Certifying the spin gap of a 12-site piece of the triangular lattice in the Hubbard model

The sites, with one orbital each, lie on a triangular grid:

   1   2   3   4   5
 6   7           8   9  10
                      11  12

The 17 nearest-neighbour bonds are 1–2–3–4–5, 6–7, 8–9–10–11–12, 1–6, 1–7, 2–7, 4–8, 5–8, 5–9, 9–11 and 10–12. The Hamiltonian is H = −t Σ hᵢⱼ + U Σ nᵢ↑nᵢ↓, where hᵢⱼ = Σσ (c†ᵢσ cⱼσ + h.c.) hops along a bond. Here t = 1 and U = 2, so energies are in units of t.

For eight electrons in this finite lattice model, E(S) is the lowest energy with total spin S. Which spin lies lowest, and by how much?

Bounds are rounded outwards (lower ones down, upper ones up). Gaps and percentages come from the rounded numbers.

The one-electron levels are −3.033, −2.652, −2.086, −0.927, 0, 0.549, 1 (three times), 1.225, 1.798 and 2.126, so eight free electrons close a shell below a gap of 0.927. Site by site, the frontier orbitals are (0.16, −0.36, −0.65, −0.25, 0.21, 0.35, 0.16, 0.21, 0.23, −0.10, −0.10, −0.22) at −0.927 and (0, 0.45, 0, −0.45, 0, −0.45, 0, 0, 0.45, 0, 0, −0.45) at 0. The table has the first four of the five possible spins.

S | multiplets | free electrons | E(S) ≤ (Lanczos vector)
0 | 70,785 | −17.40 | −15.126
1 | 113,256 | −16.47 | −14.479
2 | 51,480 | −13.83 | −12.278
3 | 9,009 | −10.18 | −9.415

The trial states suggest Δ = E(1) − E(0) ≈ 0.647, but a positive lower bound on Δ needs a lower bound on E(1) above −15.126. We minimize ⟨H⟩ over moments for which ⟨A†B⟩ is a positive semidefinite matrix, and verify the dual solution in interval arithmetic. The sector enters as ⟨A†Z⟩ = 0 for Z = Σnᵢ − 8 and the total Sᶻ − S and S⁺, which annihilate a multiplet's top state. Moments are averaged over the eight permutations of the sites that preserve H. Rung 0 draws A and B from 1, cᵢσ, nᵢ, nᵢ↑nᵢ↓, cᵢ↑cᵢ↓ and the spins Sᵢ, and each later rung adds a family, all together with adjoints, spin-rotated images and i ↔ j.

rung | added | moments | seconds | E(0) ≥ | E(1) ≥ | Δ ≥ | Δ ≤
0 | – | 288 and 525 | 0.3 | −17.395 | −16.470 | −1.344 | 2.916
1 | nᵢ↓cᵢ↑ on the 12 sites | 402 and 753 | 0.8 | −15.418 | −14.735 | 0.391 | 0.939
2 | Sᶻᵢcⱼ↑ + S⁻ᵢcⱼ↓ on the 17 bonds | 872 and 1738 | 4.3 | −15.237 | −14.589 | 0.537 | 0.758
3 | Sᶻᵢcₖ↑ + S⁻ᵢcₖ↓ on the 12 pairs i, k two bonds apart | 1404 and 2911 | 17 | −15.186 | −14.550 | 0.576 | 0.707

Rung 1 is the first to prove Δ > 0, and the last bracket is 20% as wide as the expected gap. For the other spins, rung 0 without the condition on S⁺ gives E(S) ≥ −13.835 for all S ≥ 2. So the ground state is a singlet, and these bounds put every other spin at least 0.576 higher. The differences of each rung's two lower bounds, 0.683, 0.648 and 0.636 from rung 1 on, are only estimates. At rung 2, a rotation-invariant mixture with only ⟨S²⟩ ≥ 2 has 872 moments and gives E(1) ≥ −15.237, a loss of 0.648. Keeping Sᶻ = 1 but dropping the condition on S⁺ gives −14.589, with no loss at these digits.

Some uncertified moments at rung 3, beside the symmetry-averaged trial states', are:

moment | S = 0, optimum | S = 0, trial | S = 1, optimum | S = 1, trial
⟨Sᶻ₁⟩ | 0.000 | 0.000 | −0.0003 | −0.004
⟨Sᶻ₂⟩ | 0.000 | 0.000 | 0.170 | 0.179
⟨Sᶻ₃⟩ | 0.000 | 0.000 | 0.249 | 0.256
⟨Sᶻ₄⟩ | 0.000 | 0.000 | 0.131 | 0.138
⟨Sᶻ₅⟩ | 0.000 | 0.000 | 0.012 | 0.006
⟨Sᶻ₆⟩ | 0.000 | 0.000 | 0.180 | 0.184
⟨Sᶻ₉⟩ | 0.000 | 0.000 | 0.121 | 0.127
⟨Sᶻ₁₀⟩ | 0.000 | 0.000 | −0.003 | −0.008
⟨h₁₂⟩ | 0.763 | 0.750 | 0.868 | 0.873
⟨h₁₆⟩ | 1.081 | 1.090 | 0.966 | 0.969
⟨h₁₇⟩ | 1.227 | 1.233 | 1.205 | 1.212
⟨h₂₃⟩ | 1.235 | 1.258 | 0.798 | 0.772
⟨h₃₄⟩ | 1.117 | 1.129 | 0.820 | 0.803
⟨h₄₅⟩ | 0.851 | 0.843 | 0.934 | 0.943
⟨h₅₈⟩ | 1.253 | 1.262 | 1.217 | 1.227
⟨h₅₉⟩ | 0.910 | 0.914 | 0.817 | 0.818
electrons per orbital at −0.927 | 1.884 | 1.923 | 1.036 | 1.003
electrons per orbital at 0.000 | 0.078 | 0.029 | 0.956 | 0.989
electrons per orbital at 0.549 | 0.039 | 0.040 | 0.040 | 0.021
electrons per orbital at 1.000 | 0.015 | 0.015 | 0.014 | 0.014

For other values of U the first rungs give these lower bounds on Δ.

U | E(0) ≤ | E(1) ≤ | difference | rung 1 | rung 2
−8 | −37.242 | −32.659 | 4.583 | 2.435 | 2.940
−2 | −20.710 | −19.340 | 1.370 | 0.949 | 1.092
1 | −16.145 | −15.374 | 0.771 | 0.689 | 0.734
4 | −13.631 | −13.160 | 0.471 | −0.155 | 0.212
8 | −11.958 | −11.670 | 0.288 | −0.800 | −0.155
16 | −10.597 | −10.442 | 0.155 | −1.300 | −0.428